The magnetization curve of the spin-½ Heisenberg chain with bond pattern J, J, J′, J′

Each cell n ∈ ℤ has spins aₙ, bₙ, cₙ and dₙ of length ½ (ħ = 1), and

H = H₀ − h Sᶻ_total, with H₀ = Σₙ [aₙ·bₙ + bₙ·cₙ − 2 (cₙ·dₙ + dₙ·aₙ₊₁)].

Bound M, the ground state's Sᶻ per cell, for h ≥ 0.

Bounds on energies, M and h are rounded outwards (lower ones down, upper ones up). Widths come from the printed bounds.

Let e(h) be the ground-state energy per cell. At h = 1.2, the translates of

K = a₂·b₂ + 0.8 b₁·c₁ + 0.2 b₂·c₂ − 1.9 c₁·d₁ − 0.1 c₂·d₂ − 2 d₁·a₂ − 1.2 aᶻ₂ − 0.5 bᶻ₁ − 0.7 bᶻ₂ − cᶻ₁ − 0.2 cᶻ₂ − 1.2 dᶻ₁

add up to H. The lowest sectors of K begin at −3.013 for total Sᶻ = ½ (35 states), −3.0428 for 3/2 (21), −3.020 for 5/2 (7) and −2.9 for 7/2 (1). So e(1.2) ≥ −3.0428.

Below, L ≤ e comes in the same way from clusters of up to ten spins, with the best added operator that cancels between translates. These are separate certificates, which are not printed, and L(1.2) = −3.03747 improves on the bound from K. A matrix-product state with ⟨H₀⟩ ≤ ε and magnetization m (both rounded safely) gives e ≤ U = ε − hm, rounded up. Reversing all spins shows that M ≥ 0 for h > 0. A ground state at h is a trial state at h′, so (h′ − h)M ≤ U(h) − L(h′), and the best h′ on each side gives the last column. A cluster certificate proves M = 2 for h > 1.387.

h | ε | m | U | L | proved M
0 | −1.83732 | 1 | −1.83732 | −1.83777 | within ±1.01
0.2 | −1.83732 | 1 | −2.03732 | −2.03756 | 0.9977 to 1.0002
0.4 | −1.83732 | 1 | −2.23732 | −2.23749 | 0.9988 to 1.0002
0.6 | −1.83732 | 1 | −2.43732 | −2.43746 | 0.99940 to 1.00025
0.8 | −1.83732 | 1 | −2.63732 | −2.63746 | 0.99960 to 1.00038
1 | −1.83732 | 1 | −2.83732 | −2.83747 | 0.9997 to 1.0008
1.2 | −1.83732 | 1 | −3.03732 | −3.03747 | 0.99 to 1.32
1.4 | −0.5 | 2 | −3.3 | −3.3 | 2

The trial energy −1.83732 − h exceeds L(0) by at most 0.00045 and L(1.2) by at most 0.00015, so 1 − 0.00045/h ≤ M ≤ 1 + 0.00015/(1.2 − h) in between. For 0.3 ≤ h ≤ 0.9, this keeps M within 0.9985 to 1.0005, where 1 is 1/2 of saturation. The trial state at h = 0 has, averaged over n, ⟨aᶻₙ⟩ = 0.406, ⟨bᶻₙ⟩ = −0.290, ⟨cᶻₙ⟩ = 0.406, ⟨dᶻₙ⟩ = 0.477, ⟨aₙ·bₙ⟩ = −0.460, ⟨bₙ·cₙ⟩ = −0.460, ⟨cₙ·dₙ⟩ = 0.229 and ⟨dₙ·aₙ₊₁⟩ = 0.229.

At h = 0.6, the rows 0.2 and 1.2 give (−2.03756 + 2.43732)/0.4 ≤ M ≤ (−2.43732 + 3.03747)/0.6. That interval depends on the cluster (a run of sites in the order a₁, b₁, c₁, d₁, a₂, …) as follows. The row b₁…d₂ beats the −3.0428 of K on the same cluster, because K has only simple weights and no other added operator.

best of up to three clusters of each length, by the sum of both L | L(0.2) | L(1.2) | M(0.6) | width, as a part of saturation | time
a₁…a₂ | −2.079 | −3.069 | 0.89 to 1.06 | 8.5% | 0.1 s
c₁…d₂ | −2.0432 | −3.064 | 0.985 to 1.045 | 3.0% | 0.2 s
b₁…d₂ | −2.0427 | −3.0392 | 0.986 to 1.004 | 0.90% | 0.3 s
b₁…a₃ | −2.0391 | −3.0391 | 0.9955 to 1.0030 | 0.38% | 0.5 s
a₁…a₃ | −2.03779 | −3.03805 | 0.9988 to 1.0013 | 0.13% | 2 s
first table (up to 10 spins) | −2.03756 | −3.03747 | 0.99940 to 1.00025 | 0.043% | 8 s

The rounded table can't prove an exactly flat plateau, but it limits how wide one can be. A state of magnetization M has ⟨H₀⟩ ≥ L + hM for every row of the first table. To be a ground state it must lie at or below every trial energy, which is possible only between the fields listed here for chosen values of M.

M | ⟨H₀⟩ ≥ | lowest h | highest h
0 | −1.83777 | 0 | (−1.83732 + 1.83777)/1 ≤ 0.01
1 | −1.83746 | 0 | (−0.5 + 1.83746)/(2 − 1) ≤ 1.34